Is there a gap in a qutrit chain with the moves 01 ↔ 10, 02 ↔ 11 and 12 ↔ 21?

Each site of an infinite chain has the states |0⟩, |1⟩, |2⟩, and H = Σhᵢ, where hᵢ acts on 2 consecutive sites as 3P₁ + 3P₂ + P₃ + P₄, with orthogonal projectors on
P₁: 2|01⟩ − |10⟩
P₂: 2|02⟩ − 3|11⟩
P₃: 3|12⟩ − 2|21⟩
P₄: the span of |20⟩, |22⟩
Bound Δ, the infimum of the positive spectrum over all finite defects and domain walls between zero-energy states.

All bounds are rounded outwards (lower ones down, upper ones up). The percentage width comes from the printed bounds, as does the percentage after “at least”, which is rounded down.

The moves conserve the count N(1) + 2N(2). Up to period 3, the repeating pattern on which no term acts is 0.

Upper bounds. H maps a finite defect in such patterns only to other shapes and positions of it, and any positive level among these is at least Δ (z is the Bloch phase per step, tried at ±1). A search of hundreds of defects for low levels gave this example:
- …000 1 000… only hops, in steps of 1. On it 5H = 15 − 6z − 6z⁻¹. At z = 1 this is 3/5.

On 3 sites, h₁+h₂ splits the strings on which it acts into connected classes:
001 010 100: [[12,−6,0], [−6,15,−6], [0,−6,3]]/5, eigenvalues 0, 9/5, 21/5
002 011 020 101 110: [[60,−90,0,0,0], [−90,291,0,−78,0], [0,0,125,0,−90], [0,−78,0,195,−78], [0,0,−90,−78,174]]/65, eigenvalues 0.317, 0.652, 2.32, 4.11, …
012 021 102 111: [[201,−30,−78,0], [−30,80,0,−90], [−78,0,99,−90], [0,−90,−90,270]]/65, eigenvalues 0.00389, 1.25, 3.43, 5.32
022 112 121 202 211: [[25,−18,0,0,0], [−18,36,−6,0,0], [0,−6,13,0,−6], [0,0,0,25,−18], [0,0,−6,−18,31]]/13, eigenvalues 0.452, 0.833, 1.27, 3.60, …
120 201 210: [[110,0,−30], [0,221,−78], [−30,−78,59]]/65, characteristic polynomial 65x³ − 390x² + 567x − 134, eigenvalues 0.292, 1.81, 3.90
122 212 221: [[22,−6,0], [−6,13,−6], [0,−6,17]]/13, eigenvalues 7/13, 19/13, 2
200: 1
220 (and 1 more with this spectrum): 2

A short certificate, checked exactly, is M = 0.3{h₁,h₂} + 0.41{h₂,h₃} + 0.29{h₃,h₄} + 0.55{h₁,h₃} + 0.45{h₂,h₄} + {h₁,h₄} + ΣᵢΣ_P aᵢ(P) g(P) Pᵢ ≥ 0, where h = Σg(P) P:
projector | g | a₁, a₂, a₃, a₄ | g − Σa
P₁ | 3 | 0.2, 1.15, 1, 0.29 | 0.36
P₂ | 3 | 0.5, 0.65, 0.85, 0.64 | 0.36
P₃ | 1 | 0.4, 0.3, 0, −0.06 | 0.36
P₄ | 1 | 0.01, 0.34, 0.3, −0.01 | 0.36
The anticommutators have total weight 1 at each distance up to 3, as in H², and farther terms commute and have products ≥ 0. So the translates of M add up to at most H² − 0.36H, and Δ ≥ 0.36.

Lower bounds. Let εₘ be the least nonzero level of m consecutive terms with open ends. Terms more than 1 apart commute, so their products are ≥ 0, and ‖h‖ ≤ 3. Squaring the block and adding its translates, as Knabe did, then gives Δ ≥ (mεₘ − 3)/(m − 1), which no length below makes positive. More flexibly, a semidefinite program makes Σᵢⱼhᵢhⱼ/(m − |i − j|) − γΣhᵢ/m + Y⊗1 − 1⊗Y ≥ 0 on the block, where Y acts on the excited states of m − 1 terms, within each class of strings that they connect. Over all translates Y cancels and only distant products are missing, so H² ≥ γH and Δ ≥ γ.
m | largest matrix | εₘ ≥ | in the class of | unknowns in Y | γ | seconds
2 | 5 | 0.00389 | 012 | 5 | fails (≈ −1.9) | 0.02
3 | 12 | 0.2453 | 0012 | 58 | 0.183 | 0.06
4 | 30 | 0.3096 | 12000 | 376 | 0.599999 | 0.1
5 | 76 | 0.3099 | 120000 | – | not run | 0.04
6 | 196 | 0.3100 | 1200000 | – | not run | 0.2

What mattered at m = 4. Each version of that inequality is limited by a worst block state (uncertified), whose products at distance 0, 1, … add up to about the best γ, in units of its energy. With Y = 0 it has 1, 8, 52, 39% of its energy on successive terms, whereas Y forces equal shares.
version | % of its energy in the leading parts of h | products by distance | γ
Y = 0 | P₁: 62, P₂: 37, P₄: 1, the rest: <1 | 2.986, −3.645, 0.245, 0.009 | none
no products beyond distance 1 | P₄: 33, P₁: 28, P₂: 27, P₃: 12 | 2.092, −2.251 | none
full | P₁: 100 | 3.000, −2.400, ≈0, ≈0 | 0.599999

So 0.599999 ≤ Δ ≤ 3/5, a width of under 0.001% of the upper bound. The level ε₆ ≤ 0.3101, with 60, 39, 1, <1, ≈0, ≈0% of its energy on successive terms, lies at least 48% below Δ: the ends put it inside the bulk gap.